An exciton in a square quantum well in a magnetic field

An electron and a hole with m_h/m_e = 1 lie between hard walls at z = 0 and 1.5. With p their relative momentum in the plane and r their distance, H = ½(p + A)² − 0.25∂²/∂z_e² − 0.25∂²/∂z_h² − 1/r, and A = 2.5(−y, x), in effective atomic units. In the continuum, enclose E, the lowest level with L_z = 0 that is even about the midplane, measured from (2/9)π² + 2.5.

Bounds are rounded outwards (lower ones down, upper ones up), with the costs Δ rounded down, and θ and the lowest K up. Percentages come from the printed bounds, and the one after “at most” is rounded up.

With ρ the distance in the plane, 1/r ≤ 1/ρ, and dropping the diamagnetic term gives the two-dimensional level n = 1/2, E ≥ −2 − 2.5, the last term being B(L_z − 1)/2.

Subband n is sin(nπz/1.5). The next six pairs of electron and hole subbands of even parity, (2, 2), (1, 3), (3, 1), (3, 3), (2, 4) and (4, 2), cost 3, 4, 4, 8, 9 and 9 times (2/9)π² more than the lowest, or at least Δ = 6.57, 8.77, 8.77, 17.5, 19.7 and 19.7. Hydrogen's ground state and the diamagnetic inequality give ⟨1/r⟩ ≤ √(2⟨K⟩) for the whole kinetic energy K. The ratio of that bound to K's excess over the threshold falls as K grows. So in the higher subbands it is greatest at their lowest K, about 11.3, where it's √22.6/6.57 ≤ θ = 0.73. So 0.27Δ is left after the attraction. Let V(ρ) be the elements of 1/r from the lowest subband, with V₁ the diagonal one. Keeping that subband alone, the planar well of depth V₁ bounds E from above. Completing a square with each higher subband's remaining cost gives the deeper well W = V₁ + ΣV²/(0.27Δ), which bounds it from below. The table shows three of the V. Its W sums five, unrounded, and charges the rest of the variance to the sixth Δ.
ρ | 1/ρ | V₁ | V to (2, 2) | V to (1, 3) | V to (3, 1) | variance of 1/r | W | 0.83/ρ − 0.41 + 3.125ρ²
0.06 | 16.7 | 5.35 | 2.1 | −1.1 | −1.1 | 18 | 11.1 | 13.4
0.08 | 12.5 | 4.79 | 1.8 | −0.93 | −0.93 | 11 | 8.47 | 9.99
0.1 | 10.0 | 4.36 | 1.5 | −0.80 | −0.80 | 7.1 | 6.89 | 7.92
0.2 | 5.00 | 3.09 | 0.81 | −0.44 | −0.44 | 1.5 | 3.71 | 3.87
0.3 | 3.33 | 2.42 | 0.49 | −0.27 | −0.27 | 0.47 | 2.63 | 2.64
0.4 | 2.50 | 1.99 | 0.32 | −0.18 | −0.18 | 0.19 | 2.07 | 2.17
0.6 | 1.67 | 1.46 | 0.15 | −0.087 | −0.087 | 0.041 | 1.48 | 2.10
0.9 | 1.11 | 1.03 | 0.064 | −0.037 | −0.037 | 0.0070 | 1.04 | 3.04
1 | 1.00 | 0.942 | 0.050 | −0.029 | −0.029 | 0.0042 | 0.944 | 3.55
The last column is proved to exceed W, so E ≥ −2.5 + 0.41 − 0.83²/(2·0.5²) ≥ −3.47. The mean squared separation along z is 2.25·(1/6 − 1/π²) ≈ 0.147, so far out V₁ ≈ 1/ρ − 0.0735/ρ³.

Fine staircases put V₁'s level between −1.986 and −1.970, so E ≤ −1.970. All the V² add up to the variance of 1/r in the lowest subband, so W's sum can stop after a few terms, with the remainder charged to the next Δ:
terms | next Δ | lower | gap/binding | seconds
0 | 6.57 | −3.361 | 71% | 0.4
1 | 8.77 | −2.997 | 52% | 0.4
2 | 8.77 | −2.997 | 52% | 0.4
3 | 17.5 | −2.632 | 34% | 0.4
5 | 19.7 | −2.603 | 32% | 0.4
So one subband misses at most 33% of the binding energy, which is taken at the upper bound. The staircases' own error is 2.5% of the last gap.

The one-subband state has ⟨ρ⟩ ≈ 0.486 and ⟨V₁⟩ ≈ 2.08, and ⟨V²⟩/Δ is 0.40/6.57 ≈ 0.061 for (2, 2), 0.11/8.77 ≈ 0.013 for (1, 3), 0.11/8.77 ≈ 0.013 for (3, 1), 0.18/17.5 ≈ 0.010 for (3, 3) and 0.044/19.7 ≈ 0.0022 for (2, 4) (uncertified).

Scaling the width, with each E measured from its own subband:
width | θ | lower | upper | gap/binding
0.45 | 0.2 | −2.7988 | −2.7663 | 1.2%
0.9 | 0.41 | −2.450 | −2.329 | 5.2%
1.2 | 0.56 | −2.385 | −2.129 | 12%
1.5 | 0.73 | −2.603 | −1.970 | 32%
1.8 | over 0.75 | not tried | – | –